Handy–Bessis bounds for a superconducting island with Josephson energy −30 cos 3φ + 10 cos 4φ

A superconducting island has H = 4n² + V in units of its charging energy e²/2C, with V = −30 cos 3φ + 10 cos 4φ. The phase φ has period 2π, and n = −i d/dφ counts Cooper pairs, with no cut-off. V has local minima of −36.6 at φ ≈ ±2.19; a local minimum of −20.0 at φ = 0; local maxima of 27.8 at φ ≈ ±1.20; a local maximum of 40.0 at φ = π. Bound the lowest level, E₀.

Bounds, including derived ones, are rounded outwards (lower ones down, upper ones up). Widths come from the printed numbers.

The lowest state has no node, so cₜ = ∫ψ cos tφ dφ are the moments of a positive measure. For a test function h, (H − E)h = R with
  R = −4h″ + (−30 cos 3φ + 10 cos 4φ − E)h.
At E = E₀, ∫Rψ dφ = 0. Taking h = cos tφ gives
  5cₜ₊₄ − 15cₜ₊₃ + [4t² − E]cₜ − 15cₜ₋₃ + 5cₜ₋₄ = 0
With c₀ = 1, in terms of E, c₁, c₂ and c₃,
  c₄ = 0.1E + 3c₃
  c₅ = 0.3E − 0.8c₁ + 0.2Ec₁ + 3c₂ + 8c₃
  c₆ = 0.9E + 0.6c₁ + 0.6Ec₁ + 4.8c₂ + 0.2Ec₂ + 24c₃
  c₇ = 3 + 2.7E + 0.8c₁ + 1.8Ec₁ + 14.4c₂ + 0.6Ec₂ + 64.8c₃ + 0.2Ec₃
  c₈ = 8 + 6.82E + 0.02E² + 5.4c₁ + 5.4Ec₁ + 43.2c₂ + 1.8Ec₂ + 156c₃ + 1.2Ec₃

Their Toeplitz matrix must be positive. Where that fails, some h has R > 0, which the integral above forbids at E₀. At E = −14,
  h = 3070 − 1000 cos φ − 400 cos 2φ + 2000 cos 3φ − 600 cos 4φ + 200 cos 6φ − 100 cos 7φ + cos 8φ
  h″ = 1000 cos φ + 1600 cos 2φ − 18000 cos 3φ + 9600 cos 4φ − 7200 cos 6φ + 4900 cos 7φ − 64 cos 8φ
  R = 9980 + 7000 cos φ + 2000 cos 2φ − 600 cos 3φ + 405 cos 4φ + 985 cos 5φ − 400 cos 6φ − 2000 cos 7φ − 2730 cos 8φ − 3000 cos 9φ + 2500 cos 10φ − 515 cos 11φ + 5 cos 12φ
R is positive, with minimum 490 at φ ≈ ±2.19. As h > 0 too, the local energy E + R/h exceeds E, and E₀ > −14 (Barta).
At E = −11,
  h = −1700 + 2800 cos φ + 1400 cos 2φ − 1500 cos 3φ + 800 cos 4φ + 50 cos 5φ − 200 cos 6φ + 100 cos 7φ − cos 8φ
  h″ = −2800 cos φ − 5600 cos 2φ + 13500 cos 3φ − 12800 cos 4φ − 1250 cos 5φ + 7200 cos 6φ − 4900 cos 7φ + 64 cos 8φ
  R = 7800 + 1750 cos φ + 1050 cos 2φ − 2000 cos 3φ − 505 cos 4φ − 1435 cos 5φ − 1500 cos 6φ + 1200 cos 7φ + 2983 cos 8φ + 3250 cos 9φ − 2500 cos 10φ + 515 cos 11φ − 5 cos 12φ
R is positive, with minimum 450 at φ ≈ ±1.90. Here h changes sign at φ ≈ ±1.04. Kept only where h < 0, so that hR < 0, the test function is a trial state of energy below E, so E₀ < −11.
The table has the best bounds found as more moments are used, each with an exactly checked h. Diagonalization guides the search for E. The interval's width is relative to the first excitation energy, E₁ − E₀ ≈ 0.785.

moments up to | largest parity block | E₀ | width | seconds
harmonic 4 | 3 | [−36.78, 40.04] | 98 | 0.02
harmonic 6 | 4 | [−34.52, 26.09] | 77 | 0.02
harmonic 8 | 5 | [−20.37, −0.90] | 25 | 0.02
harmonic 10 | 6 | [−15.37, −5.76] | 12 | 0.03
harmonic 12 | 7 | [−13.51, −11.54] | 2.5 | 0.03
harmonic 14 | 8 | [−12.67, −12.48] | 0.24 | 0.04
harmonic 16 | 9 | [−12.610, −12.549] | 0.078 | 0.04
harmonic 20 | 11 | [−12.57953, −12.57880] | 9.3×10⁻⁴ | 0.07
harmonic 24 | 13 | [−12.5791683, −12.5791641] | 5.4×10⁻⁶ | 0.1
harmonic 28 | 15 | [−12.579166204, −12.579166190] | 1.8×10⁻⁸ | 0.2

Perturbation theory about the free island multiplies its lowest state by 1 + h₁ + h₂ + …, with
  h₁ = (80 cos 3φ − 15 cos 4φ)/96
  h₂ = (−5880000 cos φ + 313600 cos 6φ − 120000 cos 7φ + 11025 cos 8φ)/3612672
Its energy term vanishes at orders 3 and 5. Its partial sums, of the terms as rounded, compare with the best bounds on E₀ as follows.

order | energy term | sum | (sum − nearer bound)/(E₁ − E₀)
0 and 1 | 0 | 0 | 16
2 | −425/32 ≈ −13.281 | −13.281 | −0.89
4 | ≈ −1.176 | −14.457 | −2.4
6 | ≈ −5.671 | −20.128 | −9.6

Let E* be the lowest level for V = −30 cos 3φ + 5 cos 4φ. With test functions h,
  R = −4h″ + (−30 cos 3φ + 5 cos 4φ − E)h
  2.5cₜ₊₄ − 15cₜ₊₃ + [4t² − E]cₜ − 15cₜ₋₃ + 2.5cₜ₋₄ = 0
  c₄ = 0.2E + 6c₃
  c₅ = 1.2E − 1.6c₁ + 0.4Ec₁ + 6c₂ + 35c₃
  c₆ = 7.2E − 3.6c₁ + 2.4Ec₁ + 28.6c₂ + 0.4Ec₂ + 210c₃
At E = −13,
  h = 15.6 + 10.5 cos φ + 7 cos 2φ + 10 cos 3φ + 1.5 cos 4φ + cos 5φ + cos 6φ
  h″ = −10.5 cos φ − 28 cos 2φ − 90 cos 3φ − 24 cos 4φ − 25 cos 5φ − 36 cos 6φ
  R = 56.55 + 78.5 cos φ + 50.5 cos 2φ + 33.25 cos 3φ + 36 cos 4φ + 34.25 cos 5φ + 24.5 cos 6φ + 2.5 cos 7φ − 11.25 cos 8φ − 12.5 cos 9φ + 2.5 cos 10φ
R is positive, with minimum 1.4 at φ ≈ ±2.20. Also h > 0, so E* > −13.
At E = −6,
  h = −14 − 4 cos φ − 3 cos 2φ − 10 cos 3φ − cos 6φ
  h″ = 4 cos φ + 12 cos 2φ + 90 cos 3φ + 36 cos 6φ
  R = 66 − 20 cos φ − 16 cos 2φ + 5 cos 3φ − 10 cos 4φ + 35 cos 5φ − 7.5 cos 6φ − 25 cos 7φ + 15 cos 9φ − 2.5 cos 10φ
R is positive, with minimum 12 at φ ≈ ±1.81. Here h < 0, so the local energy E + R/h is below E, and E* < −6.
Moments up to harmonic 28 put E* in [−11.031566592, −11.031566590], and E* − E₀ in [1.547599598, 1.547599614].